Critical couplings of the tail 1/r⁸ − 1/r¹⁰ outside a hard core, from Birman–Schwinger traces

In the continuum in three dimensions, H = −∇² − g v(r) (ħ = 1, mass ½), with v(r) = 1/r⁸ − 1/r¹⁰ outside a hard core at r = 1, where the wavefunction vanishes. Bound states with ℓ = 0 appear at couplings g₁ < g₂ < …. Bound the first two from the sums Tₙ = Σⱼ gⱼ⁻ⁿ, then repeat for ℓ = 1 and for ℓ = 2.

Bounds are rounded outwards (lower ones down, upper ones up). Percentages come from the printed numbers.

At zero energy the decaying radial function is f/r, with f″ = −g v f and f(∞) = 1. It fits the core when the Jost function D(g) = f(1) vanishes. In f = Σ(−g)ⁿfₙ, with f₀ = 1, the step from v fₙ to fₙ₊₁ turns r^(−p) into r^(2−p)/((p − 2)(p − 1)). With D = Σ(−g)ⁿdₙ:

v f₀ = 1/r⁸ − 1/r¹⁰
f₁ = 1/(42r⁶) − 1/(72r⁸)
d₁ = 1/42 − 1/72 = 5/504 ≈ 0.009920635
v f₁ = 1/(42r¹⁴) − 19/(504r¹⁶) + 1/(72r¹⁸)
f₂ = 1/(6552r¹²) − 19/(105840r¹⁴) + 1/(19584r¹⁶)
d₂ = 1/6552 − 19/105840 + 1/19584 = 4523/187125120 ≈ 0.00002417099
d₃ ≈ 2.604445×10⁻⁸, d₄ ≈ 1.575146×10⁻¹¹, d₅ ≈ 6.089819×10⁻¹⁵

Decimals are shown rounded, and later steps use unrounded values. D is the determinant Π(1 − g/gⱼ) of a positive kernel, so T₁ = d₁, T₂ = d₁T₁ − 2d₂, and so on by Newton's identities:

T₂ = 25/254016 − 4523/93562560 = 251/5012280 ≈ 0.00005007701
T₃ = 251/505237824 − 4523/18862212096 + 504587/6458023756800 ≈ 3.351375×10⁻⁷
T₄ ≈ 3.324777×10⁻⁹ − 1.210411×10⁻⁹ + 2.58377×10⁻¹⁰ − 6.3006×10⁻¹¹ ≈ 2.309737×10⁻⁹
T₅ ≈ 1.599187×10⁻¹¹

Positivity means Tₙ^(−1/n) < g₁ < Tₙ₋₁/Tₙ. By Bonferroni's inequalities, the first zero of D cut off at order n is a lower bound for odd n and an upper one for even n. A validated node count gives 144.29091 < g₁ < 144.29092, and brackets give each printed bound's relative error, from the middle of that interval.

n | Tₙ^(−1/n) | Tₙ₋₁/Tₙ | zero at order n
1 | 100 (31%) | none | 100 (31%)
2 | 141.3 (2.1%) | 199 (38%) | 178 (23%)
3 | 143.96 (0.23%) | 149.5 (3.6%) | 142.8 (1.0%)
4 | 144.247 (0.030%) | 145.10 (0.56%) | 144.375 (0.058%)
5 | 144.2846 (0.0044%) | 144.44 (0.10%) | 144.2876 (0.0023%)

Four traces also define a 2×2 Ritz problem, (T₁ − gT₂)(T₃ − gT₄) = (T₂ − gT₃)², or g² − 1831.574g + 244076.3 = 0. Its roots G₁ ≈ 144.691 and G₂ ≈ 1686.9 give g₁ ≤ 144.70, 2.0 times closer than T₃/T₄, and g₂ ≤ 1687. Taking G₂⁻⁴ ≈ 1.23×10⁻¹³ out of T₄ raises that trace's bound from 144.2478 to g₁ ≥ 144.2497, which removes 4.4% of its error. Taking G₁⁻² ≈ 0.000047766 out of T₂ gives g₂ ≥ 657, which is 16% below the node count's g₂ ≈ 781.79.

For ℓ = 1, the divisor is (p − 2)(p + 1):
v f₀ = 1/r⁸ − 1/r¹⁰
f₁ = 1/(54r⁶) − 1/(88r⁸)
d₁ = 1/54 − 1/88 = 17/2376 ≈ 0.007154882
v f₁ = 1/(54r¹⁴) − 71/(2376r¹⁶) + 1/(88r¹⁸)
f₂ = 1/(9720r¹²) − 71/(565488r¹⁴) + 1/(26752r¹⁶)
d₂ = 1/9720 − 71/565488 + 1/26752 = 5171/351630720 ≈ 0.00001470577
d₃ ≈ 1.413207×10⁻⁸, d₄ ≈ 7.842283×10⁻¹²
T₂ = 289/5645376 − 5171/175815360 = 173759/7977621960 ≈ 0.00002178080
T₃ = 173759/1114989986880 − 5171/49145564160 + 14935841/352291785753600 ≈ 9.301725×10⁻⁸
T₄ ≈ 6.6552746×10⁻¹⁰ − 3.2030343×10⁻¹⁰ + 1.0111333×10⁻¹⁰ − 3.136913×10⁻¹¹ ≈ 4.149682×10⁻¹⁰
Then g² − 2442.322g + 494971.1 = 0, so 221.56 ≤ g₁ ≤ 223.1 and, from T₂, 772 ≤ g₂ ≤ 2220.

For ℓ = 2, the divisor is (p − 2)(p + 3):
v f₀ = 1/r⁸ − 1/r¹⁰
f₁ = 1/(66r⁶) − 1/(104r⁸)
d₁ = 1/66 − 1/104 = 19/3432 ≈ 0.005536131
v f₁ = 1/(66r¹⁴) − 85/(3432r¹⁶) + 1/(104r¹⁸)
f₂ = 1/(13464r¹²) − 85/(912912r¹⁴) + 1/(34944r¹⁶)
d₂ = 1/13464 − 85/912912 + 1/34944 = 3643/372468096 ≈ 9.780703×10⁻⁶
d₃ ≈ 8.448734×10⁻⁹, d₄ ≈ 4.319274×10⁻¹²
T₂ = 361/11778624 − 3643/186234048 = 4101/369881512 ≈ 0.00001108733
T₃ = 1367/22270760512 − 3643/67279500288 + 9895151/390399774336000 ≈ 3.257988×10⁻⁸
T₄ ≈ 1.8036647×10⁻¹⁰ − 1.0844193×10⁻¹⁰ + 4.677329×10⁻¹¹ − 1.727710×10⁻¹¹ ≈ 1.014207×10⁻¹⁰
Then g² − 3176.775g + 911170.8 = 0, so 315.12 ≤ g₁ ≤ 318.9 and, from T₂, 894 ≤ g₂ ≤ 2858.

In these two cases node counts give g₁ ≈ 221.73 and 315.61, and g₂ ≈ 948.89 and 1133.8, so g₂/g₁ goes from 5.42 to 4.28 and 3.59. Bargmann's 1/T₁ now falls short of g₁ by 37% and 43%, and T₂^(−1/2) by 3.4% and 4.8%. Since 318.9 < 657, the first ℓ = 2 level binds before the second ℓ = 0 level.